Ising model on the ABC-stacked kagome lattice, with J₁, J₂, J₃′ and J₄

The infinite ABC-stacked kagome lattice has sites (3,0,0), (1,1,0), (0,1,1), repeated with periods (2,0,1), (0,2,−1) and (−2,2,1), with metric R² = x² + xy + y² + 4z². Each site has a spin σ = ±1, and H = Σ J σᵢσⱼ, counting each pair once, with couplings labelled by symmetry class.

class | R² | example | pairs per site
1 | 3 | (3,0,0) to (1,1,0) | 2
2 | 5 | (1,1,0) to (0,1,1) | 2
3′ | 8 | (0,3,0) to (0,1,1) | 1
4 | 9 | (3,0,0) to (0,3,0) | 2

Bound the ground-state energy per site, E₀, for (J₁, J₂, J₃′, J₄) = (−8, −9, 1, 7), (−6, 5, 3, 6), (8, −5, 1, −2) and (8, 4, 1, −1).

With spatial averages C = ⟨σᵢσⱼ⟩, the energy per site is E = 2J₁C₁ + 2J₂C₂ + J₃′C₃′ + 2J₄C₄. An inequality that holds in every state of a small cluster can be averaged over all the cluster's symmetry images. That makes it a linear constraint on these moments in any configuration, periodic or not. Below, a, b, c, … are the values on a cluster's sites, in order, and brackets give the classes of their pairs. Each step adds a constraint that the last optimum violates, and minimizes E again. The steps were picked from a wider search, with the final certificate known.

For (−8, −9, 1, 7), E = −16C₁ − 18C₂ + C₃′ + 14C₄. Term by term, E ≥ −49 at the moments (C₁, C₂, C₃′, C₄) = (1, 1, −1, −1).
On the triangle a (3,0,0), b (1,1,0), c (0,3,0) [ab, bc in class 1; ac in 4], ⟨(a−b+c)²⟩ = 3 − 4C₁ + 2C₄ ≥ 1, as the sum is odd, so L₁ = 1 − 2C₁ + C₄ ≥ 0. It was −2 at the last optimum; now linear programming gives E ≥ −33 at (0, 1, −1, −1).
On the triangle a (1,1,0), b (0,1,1), c (1,2,1) [bc in 1; ab, ac in 2], (b+c−a)² ≥ 1 gives L₂ = 1 + C₁ − 2C₂ ≥ 0. It was −1; now E ≥ −24 at (0, 1/2, −1, −1).
On (1,−2,0), (−2,1,0), (1,1,0) [all pairs in class 4], (a+b+c)² ≥ 1 gives L₃ = 1 + 3C₄ ≥ 0. It was −2; now E ≥ −23 at (1/3, 2/3, −1, −1/3).
On (1,1,0), (0,3,0), (0,1,1) [ab in 1; ac in 2; bc in 3′], (b+c−a)² ≥ 1 gives L₄ = 1 − C₁ − C₂ + C₃′ ≥ 0. It was −1; now E ≥ −22 at (1/3, 2/3, 0, −1/3).
The certificate is E + 22 = (47/4)L₁ + (17/2)L₂ + (3/4)L₃ + L₄, in which no term is negative. From above, a search of periodic cells suggests σ = −1 only where 2x + y − z ≡ 0, 1 mod 4 (12-site cell). Per cell 8 of 24, 4 of 24, 6 of 12 and 16 of 24 pairs are antiparallel, which matches the optimum, so E₀ = −22.
Relative to the ordering energy (a uniformly random configuration’s energy minus this one’s), 22, the gap went 123%, 50%, 9.1%, 4.5%, 0, and dropping one constraint reopens it to 71% (L₁), 26% (L₂), 6.8% (L₃) or 4.5% (L₄). For general couplings the multipliers are (−4J₁ − 2J₂ − 3J₃′)/4 on L₁, (−2J₂ − J₃′)/2 on L₂, (4J₁ + 2J₂ + 3J₃′ + 8J₄)/12 on L₃ and J₃′ on L₄. Varying J₃′ alone, the proof holds for 0 ≤ J₃′ ≤ 50/3. Above 50/3 the structure is beaten by σ = −1 only where x + z ≡ 0 mod 2 (6-site cell), with moments (−1/3, 1/3, −1, −1/3).

For (−6, 5, 3, 6), E = −12C₁ + 10C₂ + 3C₃′ + 12C₄. With L₁ to L₄, E ≥ −21 at (1/3, −1, −1, −1/3).
On the sites of L₂, (a+b+c)² ≥ 1 gives L₅ = 1 + C₁ + 2C₂ ≥ 0. It was −2/3; now E ≥ −53/3 at (1/3, −2/3, −1, −1/3).
On the sites of L₄, (a+b+c)² ≥ 1 gives L₆ = 1 + C₁ + C₂ + C₃′ ≥ 0. It was −1/3; now E ≥ −50/3 at (1/3, −2/3, −2/3, −1/3).
On a (1,1,0), b (−1,2,0), c (0,3,0), d (0,1,1), e (1,2,1) [ab, ac, bc, de in 1; ad, ae, bd, ce in 2; be, cd in 3′], ⟨(a+b+c+d+e)²⟩ = 5 + 8C₁ + 8C₂ + 4C₃′ ≥ 1, so L₇ = 1 + 2C₁ + 2C₂ + C₃′ ≥ 0. It was −1/3; now E ≥ −47/3 at (1/3, −2/3, −1/3, −1/3).
The certificate is E + 47/3 = 10L₁ + (2/3)L₃ + 2L₅ + 3L₇. Take σ = −1 only at (−1,−1,0), (1,1,0), (1,2,1), (0,−1,2), (1,0,2), (1,1,3), with periods (4,−4,1), (2,0,−2), (0,4,1) (12-site cell). Per cell 8 of 24, 20 of 24, 8 of 12 and 16 of 24 pairs are antiparallel, which matches the optimum, so E₀ = −47/3.
Relative to the ordering energy, 47/3, the gap went 34%, 13%, 6.4%, 0, and dropping one constraint reopens it to 85% (L₁), 8.5% (L₃), 8.5% (L₅) or 6.4% (L₇). As C₁ = 1/3 − (1/2)L₁ + (1/6)L₃, any configuration within ε of E₀ has 1/3 − (1/20)ε ≤ C₁ ≤ 1/3 + (1/4)ε.

For (8, −5, 1, −2), E = 16C₁ − 10C₂ + C₃′ − 4C₄. With L₁ to L₇, E ≥ −19 at (−1, 0, 1, 1).
On (2,−1,0), (3,0,0), (1,1,0) [all pairs in class 1], (a+b+c)² ≥ 1 gives L₈ = 1 + 3C₁ ≥ 0. It was −2; now E ≥ −41/3 at (−1/3, 1/3, −1, 1).
On the tetrahedron a (3,1,1), b (3,0,0), c (0,3,0), d (0,1,1) [ab in 2; cd in 3′; bc, da in 4], one of a = b, b = c, c ≠ d, d = a must fail. Their failure rates obey (1 − C₂)/2 + 2(1 − C₄)/2 + (1 + C₃′)/2 ≥ 1, or L₉ = 2 − C₂ + C₃′ − 2C₄ ≥ 0. It was −4/3; now E ≥ −37/3 at (−1/3, 1/3, 1/3, 1).
On the sites of L₇, ⟨(a+b+c−d−e)²⟩ = 5 + 8C₁ − 8C₂ − 4C₃′ ≥ 1, so L₁₀ = 1 + 2C₁ − 2C₂ − C₃′ ≥ 0. It was −2/3; now E ≥ −35/3 at (−1/3, 1/3, −1/3, 2/3).
The certificate is E + 35/3 = 3L₂ + (11/3)L₈ + 2L₉ + L₁₀. Take σ = +1 only where y + 4z ≡ 0, 2, 5 mod 8 (12-site cell). Per cell 16 of 24, 8 of 24, 8 of 12 and 4 of 24 pairs are antiparallel, which matches the optimum, so E₀ = −35/3.
Relative to the ordering energy, 35/3, the gap went 63%, 17%, 5.7%, 0, and dropping one constraint reopens it to 11% (L₂), 16% (L₈), 17% (L₉) or 5.7% (L₁₀). The simpler choice of σ = −1 only where y ≡ 0 mod 3 (9-site cell) has moments (−1/3, 1/9, 1/9, 1), so the certificate's nonzero term is L₂ = 4/9, and it lies 3·(4/9) = 4/3 above the lower bound.

For (8, 4, 1, −1), E = 16C₁ + 8C₂ + C₃′ − 2C₄. With L₁ to L₁₀, E ≥ −29/3 at (−1/3, −1/3, 1/3, 1).
On the tetrahedron a (0,3,0), b (0,1,1), c (3,1,1), d (3,0,0) [cd in 2; ab in 3′; bc, da in 4], one of a = b, b = c, c ≠ d, d = a must fail. Their failure rates obey (1 − C₃′)/2 + 2(1 − C₄)/2 + (1 + C₂)/2 ≥ 1, or L₁₁ = 2 + C₂ − C₃′ − 2C₄ ≥ 0. It was −2/3; now E ≥ −9 at (−1/3, −1/3, 1/3, 2/3).
The certificate is E + 9 = (3/2)L₅ + 2L₇ + (7/2)L₈ + L₁₁. Take σ = −1 only at (1,−2,0), (−1,−1,0), (1,1,0), (0,3,0), (1,4,0), (0,1,1), (0,−1,2), (1,3,2), (1,−2,3), (1,1,3), (1,4,3), (0,1,4), with periods (2,0,−2), (4,0,2), (−4,8,0) (24-site cell). Per cell 32 of 48, 32 of 48, 8 of 24 and 8 of 48 pairs are antiparallel, which matches the optimum, so E₀ = −9.
Relative to the ordering energy, 9, the gap went 7.4%, 0, and dropping one constraint reopens it to 11% (L₅), 15% (L₇), 19% (L₈) or 7.4% (L₁₁). For general couplings the multipliers are (2J₂ − 2J₃′ + 3J₄)/2 on L₅, J₃′ − J₄ on L₇, (4J₁ − 2J₂ − 2J₃′ + J₄)/6 on L₈ and −J₄ on L₁₁. Varying J₂ alone, the proof holds for 5/2 ≤ J₂ ≤ 29/2. Below 5/2 the structure is beaten by σ = −1 only where 2x − z ≡ 0, 1, 3 mod 6 (18-site cell), with moments (−1/3, −1/9, −1/9, 1). Above 29/2 it is beaten by σ = −1 only where z ≡ 0 mod 2 (6-site cell), with moments (1, −1, −1, 1).

The searches whose results were kept took 0.8 s.